Order of two Bloch levels at k = (1/2, 1/2, 0) in a rhombohedral lattice with space group R3c

A particle in the infinite continuum has H = −∇² + V, with

V = −0.3 C₁ − 0.2 C₂
C₁ = sin(x − 2z) − sin(y + 2z) − sin(x − y + 2z)
C₂ = sin(3x − 2y − z) + sin(3x − y + z) − sin(2x − 3y − z) − sin(2x + y + z) − sin(x − 3y + z) − sin(x + 2y − z)

The coordinates are the phases bᵢ·r of the conventional cell's reciprocal basis, so ∇² = ∂x² + ∂x∂y + ∂y² + 0.75∂z², with energies in units of ħ²b₁²/2m. Reciprocal vectors G = (h, j, l) have integer entries with j + l − h divisible by 3, and |G|² = h² + hj + j² + 0.75l².

At Bloch vector k = (1/2, 1/2, 0), sector A is odd under (x, y, z) → (−y, −x, z + π). Sector B is even under (−y, −x, z + π). Bound their lowest levels, E_A and E_B, and Δ = E_B − E_A.

Bounds are rounded outwards (lower ones down, upper ones up), and each term in a sum's upper bound is rounded up. Percentages, and bounds on Δ for this V, come from the printed numbers.

Term by term V ≥ −(0.3×3 + 0.2×6) = −2.1, and subdividing the cell proves V ≥ v = −1.18.

Sector A has symmetrized waves of kinetic energy 0.75, 1, 1, …, of which nine are needed.

function | kinetic energy t | mean square
f₁ = sin(x/2 + y/2) | 0.75 | 1/2
f₂ = cos(3x/2 + y/2 + z) + cos(x/2 + 3y/2 − z) | 4 | 1
f₃ = cos(3x/2 − y/2 + 2z) − cos(x/2 − 3y/2 + 2z) | 4.75 | 1
f₄ = cos(5x/2 − 3y/2 + z) + cos(3x/2 − 5y/2 + z) | 5.5 | 1
f₅ = cos(3x/2 + y/2 − 2z) − cos(x/2 + 3y/2 + 2z) | 6.25 | 1
f₆ = cos(5x/2 − 5y/2 − z) | 7 | 1/2
f₇ = cos(7x/2 − 3y/2 − z) + cos(3x/2 − 7y/2 − z) | 10 | 1
f₈ = cos(7x/2 − y/2 + z) + cos(x/2 − 7y/2 + z) | 11.5 | 1
f₉ = cos(5x/2 + 3y/2 + z) + cos(3x/2 + 5y/2 − z) | 13 | 1

C₁f₁ = (1/2) f₃ − (1/2) f₅
C₂f₁ = −(1/2) f₂ + (1/2) f₄ + f₆ − (1/2) f₇ − (1/2) f₈ + (1/2) f₉
Vf₁ = 0.1 f₂ − 0.15 f₃ − 0.1 f₄ + 0.15 f₅ − 0.2 f₆ + 0.1 f₇ + 0.1 f₈ − 0.1 f₉

So f₁ has energy θ = 0.75, and squared couplings (after normalization) w₂ = 0.1²×2 = 0.02, w₃ = 0.15²×2 = 0.045, w₄ = 0.1²×2 = 0.02, w₅ = 0.15²×2 = 0.045, w₆ = 0.2² = 0.04, w₇ = 0.1²×2 = 0.02, w₈ = 0.1²×2 = 0.02 and w₉ = 0.1²×2 = 0.02. Orthogonal to f₁, H ≥ t + v ≥ 1 − 1.18 = −0.18. By the Schur complement, any E below −0.18 with Σ w/(t + v − E) ≤ θ − E is a lower bound. At E = −0.19 the sum is 0.02/3.01 + 0.045/3.76 + 0.02/4.51 + 0.045/5.26 + 0.04/6.01 + 0.02/9.01 + 0.02/10.51 + 0.02/12.01 ≤ 0.007 + 0.012 + 0.005 + 0.009 + 0.007 + 0.003 + 0.002 + 0.002 = 0.047, and θ − E = 0.94, so E_A ≥ −0.19. Temple's inequality gives nothing from f₁, since −0.18, the bound on the sector's second level, doesn't exceed θ. V averages 0 in f₃, so f₁ + u f₃ has energy (0.75 − 0.6 u + 9.5 u²)/(1 + 2 u²), and u = 0.037 gives E_A ≤ 0.74.

Sector B starts at t = 0.75, 2.25, 2.25, …, of which nine are needed.

function | t | mean square
g₁ = cos(x/2 + y/2) | 0.75 | 1/2
g₂ = sin(x/2 − y/2 − 2z) | 3.25 | 1/2
g₃ = sin(3x/2 + y/2 + z) + sin(x/2 + 3y/2 − z) | 4 | 1
g₄ = sin(3x/2 − y/2 + 2z) + sin(x/2 − 3y/2 + 2z) | 4.75 | 1
g₅ = sin(5x/2 − 3y/2 + z) − sin(3x/2 − 5y/2 + z) | 5.5 | 1
g₆ = sin(3x/2 + y/2 − 2z) − sin(x/2 + 3y/2 + 2z) | 6.25 | 1
g₇ = sin(7x/2 − 3y/2 − z) − sin(3x/2 − 7y/2 − z) | 10 | 1
g₈ = sin(7x/2 − y/2 + z) − sin(x/2 − 7y/2 + z) | 11.5 | 1
g₉ = sin(5x/2 + 3y/2 + z) + sin(3x/2 + 5y/2 − z) | 13 | 1

C₁g₁ = g₂ − (1/2) g₄ + (1/2) g₆
C₂g₁ = −(1/2) g₃ + (1/2) g₅ + (1/2) g₇ + (1/2) g₈ − (1/2) g₉
Vg₁ = −0.3 g₂ + 0.1 g₃ + 0.15 g₄ − 0.1 g₅ − 0.15 g₆ − 0.1 g₇ − 0.1 g₈ + 0.1 g₉

Here θ = 0.75, and w₂ = 0.3² = 0.09, w₃ = 0.1²×2 = 0.02, w₄ = 0.15²×2 = 0.045, w₅ = 0.1²×2 = 0.02, w₆ = 0.15²×2 = 0.045, w₇ = 0.1²×2 = 0.02, w₈ = 0.1²×2 = 0.02 and w₉ = 0.1²×2 = 0.02. E must stay below 2.25 − 1.18 = 1.07. At E = 0.63 the sum is 0.09/1.44 + 0.02/2.19 + 0.045/2.94 + 0.02/3.69 + 0.045/4.44 + 0.02/8.19 + 0.02/9.69 + 0.02/11.19 ≤ 0.063 + 0.010 + 0.016 + 0.006 + 0.011 + 0.003 + 0.003 + 0.002 = 0.114, and θ − E = 0.12, so E_B ≥ 0.63. Temple's inequality, with variance Σw = 0.28, gives 0.75 − 0.28/0.32 ≥ −0.13. V averages 0 in g₂, so g₁ + u g₂ has energy (0.75 − 0.6 u + 3.25 u²)/(1 + u²), and u = 0.12 gives E_B ≤ 0.72.

So far −0.11 ≤ Δ ≤ 0.91, which leaves the order open. Now let P project on a sector's n functions of least kinetic energy, listed above or not. Ritz's upper bound ignores the rest. Schur's lower bound keeps the couplings to them, but lowers V to −1.18 among them. Aronszajn's lowers W = V + 1.18 ≥ 0 to WP(PWP)⁻¹PW, and also bounds the second level, which Temple's inequality needs.

sector | n | Ritz (upper) | Schur | Aronszajn | Temple | (upper − best lower)/splitting | time
A | 1 | 0.75 | −0.19 | −0.19 | no bound | 3248% | 5 ms
A | 3 | 0.750 | 0.694 | 0.697 | −2360.631 | 183% | 6 ms
A | 7 | 0.744 | 0.698 | 0.700 | −3.601 | 152% | 4 ms
A | 16 | 0.721 | 0.706 | 0.706 | −0.655 | 52% | 8 ms
A | 36 | 0.7099 | 0.7080 | 0.7080 | 0.4636 | 6.6% | 12 ms
A | 81 | 0.708198 | 0.708179 | 0.708179 | 0.703746 | 0.066% | 31 ms
A | 183 | 0.70818058 | 0.70818016 | 0.70818016 | 0.70801576 | 0.0015% | 0.1 s
B | 1 | 0.75 | 0.64 | 0.64 | −0.13 | 380% | 4 ms
B | 3 | 0.75 | 0.63 | 0.64 | 0.25 | 380% | 4 ms
B | 7 | 0.715 | 0.667 | 0.669 | 0.576 | 159% | 6 ms
B | 17 | 0.6852 | 0.6785 | 0.6786 | 0.6414 | 23% | 8 ms
B | 38 | 0.6811 | 0.6790 | 0.6790 | 0.6650 | 7.3% | 13 ms
B | 87 | 0.679253 | 0.679241 | 0.679241 | 0.679078 | 0.041% | 33 ms
B | 193 | 0.67924231 | 0.67924197 | 0.67924197 | 0.67923418 | 0.0012% | 0.1 s

Hence −0.02893861 ≤ Δ ≤ −0.02893785, and B is lower. Among all the levels at this k (uncertified), E_A is band 2 and E_B is band 1.

First-order perturbation theory gives Δ = 0, missing the splitting. Second order gives 0.75 − 0.02/3.25 − 0.045/4 − 0.02/4.75 − 0.045/5.5 − 0.04/6.25 − 0.02/9.25 − 0.02/10.75 − 0.02/12.25 ≈ 0.708149 for A, which is provably too low, by about 0.11% of |Δ|. For B it gives 0.75 − 0.09/2.5 − 0.02/3.25 − 0.045/4 − 0.02/4.75 − 0.045/5.5 − 0.02/9.25 − 0.02/10.75 − 0.02/12.25 ≈ 0.678549, which is provably too low, by about 2.4% of |Δ|.

With λV in place of V, the two unrounded second-order sums predict Δ ≈ −0.0296 λ².

λ | predicted | certified Δ
−1 | −0.0296 | [−0.0290, −0.0289]
0.25 | −0.00185 | [−0.00185, −0.00184]
0.5 | −0.00740 | [−0.00736, −0.00735]
1 | −0.0296 | [−0.0290, −0.0289]
2 | −0.118 | [−0.0238, −0.0237]
4 | −0.474 | [0.0618, 0.0619]

By continuity the two levels cross between λ = 2 and 4.